Rotating before bounding: six Pauli strings on three qubits

Each site has a spin ½ with Pauli matrices X, Y, Z, and a string is a product of these. Enclose the lowest eigenvalue E₀ of
  (a) H = −Z₁ − Z₂ + X₁Z₃ + X₁Z₂X₃ − X₁Y₂X₃ + Z₁Z₂Z₃
  (b) H = Z₁ − Z₂ − 2X₁Z₃ + X₁Z₂X₃ + 2X₁Y₂X₃ − Z₁Z₂Z₃
  (c) H = −Z₁ − 2Z₂ + 2X₁Z₃ + 2X₁Z₂X₃ − X₁Y₂X₃ − 2Z₁Z₂Z₃

Bounds, including intermediate ones, are rounded outwards (lower ones down, upper ones up). Percentages come from the rounded numbers as printed.

(a) A sum Σ aP of mutually anticommuting strings squares to Σ a², so it is at least −√(Σ a²). Splitting the terms into such groups,
  −Z₁ + X₁Z₂X₃ − X₁Y₂X₃ + X₁Z₃ ≥ −√(1 + 1 + 1 + 1) = −2
  −Z₂ + Z₁Z₂Z₃ ≥ −2 (term by term)
and E₀ ≥ −4.

A unitary U = exp(iθG/2) keeps the spectrum but changes this bound, so G and θ can be chosen to improve it. A string P that anticommutes with G becomes U†PU = cP + i·sPG, where c = cos θ and s = sin θ. G = Y₁X₂Y₃ with c = 0.6, s = 0.8 sends
  −Z₁ → −0.6Z₁ − 0.8X₁X₂Y₃, −Z₂ → −0.6Z₂ + 0.8Y₁Y₂Y₃, X₁Z₂X₃ → 0.6X₁Z₂X₃ + 0.8Z₁Y₂Z₃, −X₁Y₂X₃ → −0.6X₁Y₂X₃ + 0.8Z₁Z₂Z₃, Z₁Z₂Z₃ → 0.6Z₁Z₂Z₃ + 0.8X₁Y₂X₃
and gives H′ = −0.6Z₁ − 0.8X₁X₂Y₃ − 0.6Z₂ + 0.8Y₁Y₂Y₃ + X₁Z₃ + 0.6X₁Z₂X₃ + 0.8Z₁Y₂Z₃ + 0.2X₁Y₂X₃ + 1.4Z₁Z₂Z₃.

Grouping again,
  −0.6Z₁ + 0.6X₁Z₂X₃ + 0.8Y₁Y₂Y₃ ≥ −1.167
  −0.6Z₂ + 0.2X₁Y₂X₃ ≥ −0.633
  X₁Z₃ + 1.4Z₁Z₂Z₃ + 0.8Z₁Y₂Z₃ − 0.8X₁X₂Y₃ ≥ −2.06
so E₀ ≥ −3.86.

For an upper bound, use the original H and start from the state with Z₁ = Z₂ = 1, Z₃ = −1. Apply U in turn for
  G = Y₁Z₂X₃, c₁ = 21/29, s₁ = 20/29
  G = Y₁Z₂, c₂ = 12/13, s₂ = −5/13
  G = X₁X₂X₃, c₃ = 24/25, s₃ = 7/25
Only products of the fixed strings have nonzero means in the starting state, so ⟨Z₁⟩ = c₁c₂c₃ = 6048/9425, ⟨Z₂⟩ = c₃ = 24/25, ⟨X₁Z₃⟩ = s₂c₃ = −24/65, ⟨X₁Z₂X₃⟩ = −s₁c₂c₃ = −1152/1885, ⟨X₁Y₂X₃⟩ = s₃ = 7/25, ⟨Z₁Z₂Z₃⟩ = −c₂c₃ = −288/325. This gives ⟨H⟩ = −6048/9425 − 24/25 − 24/65 − 1152/1885 − 7/25 − 288/325 ≤ −3.7482.

Hence −3.86 ≤ E₀ ≤ −3.7482, a gap of 3.0% of the trial energy's depth below the spectrum's mean (at 0). Numerically (uncertified) E₀ ≈ −3.7490, so the lower bound has over 99% of the slack.

(b) Grouping the terms,
  Z₁ + X₁Z₂X₃ + 2X₁Y₂X₃ − 2X₁Z₃ ≥ −√(1 + 1 + 4 + 4) = −√10
  −Z₂ − Z₁Z₂Z₃ ≥ −2 (term by term)
and E₀ ≥ −2 − √10 ≥ −5.1623.

G = Y₁X₂Y₃ with c = 0.96, s = −0.28 sends
  Z₁ → 0.96Z₁ − 0.28X₁X₂Y₃, −Z₂ → −0.96Z₂ − 0.28Y₁Y₂Y₃, X₁Z₂X₃ → 0.96X₁Z₂X₃ − 0.28Z₁Y₂Z₃, 2X₁Y₂X₃ → 1.92X₁Y₂X₃ + 0.56Z₁Z₂Z₃, −Z₁Z₂Z₃ → −0.96Z₁Z₂Z₃ + 0.28X₁Y₂X₃
and gives H′ = 0.96Z₁ − 0.28X₁X₂Y₃ − 0.96Z₂ − 0.28Y₁Y₂Y₃ − 2X₁Z₃ + 0.96X₁Z₂X₃ − 0.28Z₁Y₂Z₃ + 2.2X₁Y₂X₃ − 0.4Z₁Z₂Z₃.

Grouping again,
  0.96Z₁ + 0.96X₁Z₂X₃ + 2.2X₁Y₂X₃ − 2X₁Z₃ ≥ −3.269
  −0.96Z₂ − 0.28Z₁Y₂Z₃ − 0.28X₁X₂Y₃ ≥ −1.039
  −0.4Z₁Z₂Z₃ − 0.28Y₁Y₂Y₃ ≥ −0.489
so E₀ ≥ −4.797.

For an upper bound, use the original H and start from the state with Z₁ = Z₃ = −1, Z₂ = 1. Apply U in turn for
  G = Y₁Z₂, c₁ = 21/29, s₁ = −20/29
  G = X₁X₂X₃, c₂ = 15/17, s₂ = −8/17
  G = Y₁Z₂X₃, c₃ = 21/29, s₃ = −20/29
Then ⟨Z₁⟩ = −c₁c₂c₃ = −6615/14297, ⟨Z₂⟩ = c₂ = 15/17, ⟨X₁Z₃⟩ = −s₁c₂ = 300/493, ⟨X₁Z₂X₃⟩ = c₁c₂s₃ = −6300/14297, ⟨X₁Y₂X₃⟩ = s₂ = −8/17, ⟨Z₁Z₂Z₃⟩ = c₁c₂ = 315/493. This gives ⟨H⟩ = −6615/14297 − 15/17 − 2·(300/493) − 6300/14297 + 2·(−8/17) − 315/493 ≤ −4.5828.

Hence −4.797 ≤ E₀ ≤ −4.5828, a gap of 4.7% of the trial energy's depth below the spectrum's mean (at 0). Numerically E₀ ≈ −4.5933, so the lower bound has 95% of the slack.

(c) Grouping the terms,
  −Z₁ + 2X₁Z₂X₃ − X₁Y₂X₃ + 2X₁Z₃ ≥ −√(1 + 4 + 1 + 4) = −√10
  −2Z₂ − 2Z₁Z₂Z₃ ≥ −4 (term by term)
and E₀ ≥ −4 − √10 ≥ −7.1623.

G = Y₁Z₂ with c = 0.6, s = 0.8 sends
  −Z₁ → −0.6Z₁ − 0.8X₁Z₂, 2X₁Z₃ → 1.2X₁Z₃ − 1.6Z₁Z₂Z₃, 2X₁Z₂X₃ → 1.2X₁Z₂X₃ − 1.6Z₁X₃, −2Z₁Z₂Z₃ → −1.2Z₁Z₂Z₃ − 1.6X₁Z₃
and gives H′ = −0.6Z₁ − 0.8X₁Z₂ − 2Z₂ − 0.4X₁Z₃ − 2.8Z₁Z₂Z₃ + 1.2X₁Z₂X₃ − 1.6Z₁X₃ − X₁Y₂X₃.

Grouping again,
  −0.6Z₁ + 1.2X₁Z₂X₃ − 0.4X₁Z₃ ≥ −1.4
  −2Z₂ ≥ −2
  −0.8X₁Z₂ − 1.6Z₁X₃ − X₁Y₂X₃ − 2.8Z₁Z₂Z₃ ≥ −3.47
so E₀ ≥ −6.87.

For an upper bound, use the original H and start from the state with Z₁ = Z₂ = Z₃ = 1. Apply U in turn for
  G = Y₁Z₂X₃, c₁ = 3/5, s₁ = 4/5
  G = Y₁Z₂, c₂ = 12/13, s₂ = 5/13
  G = Y₁X₂Y₃, c₃ = 40/41, s₃ = −9/41
Then ⟨Z₁⟩ = c₁c₂c₃ = 288/533, ⟨Z₂⟩ = c₃ = 40/41, ⟨X₁Z₃⟩ = −s₂ = −5/13, ⟨X₁Z₂X₃⟩ = −s₁c₂c₃ = −384/533, ⟨X₁Y₂X₃⟩ = −c₂s₃ = 108/533, ⟨Z₁Z₂Z₃⟩ = c₂c₃ = 480/533. This gives ⟨H⟩ = −288/533 − 2·(40/41) + 2·(−5/13) + 2·(−384/533) − 108/533 − 2·(480/533) = −3574/533 ≤ −6.7054.

Hence −6.87 ≤ E₀ ≤ −6.7054, a gap of 2.5% of the trial energy's depth below the spectrum's mean (at 0). Numerically E₀ ≈ −6.7589, so the lower bound has 67% of the slack.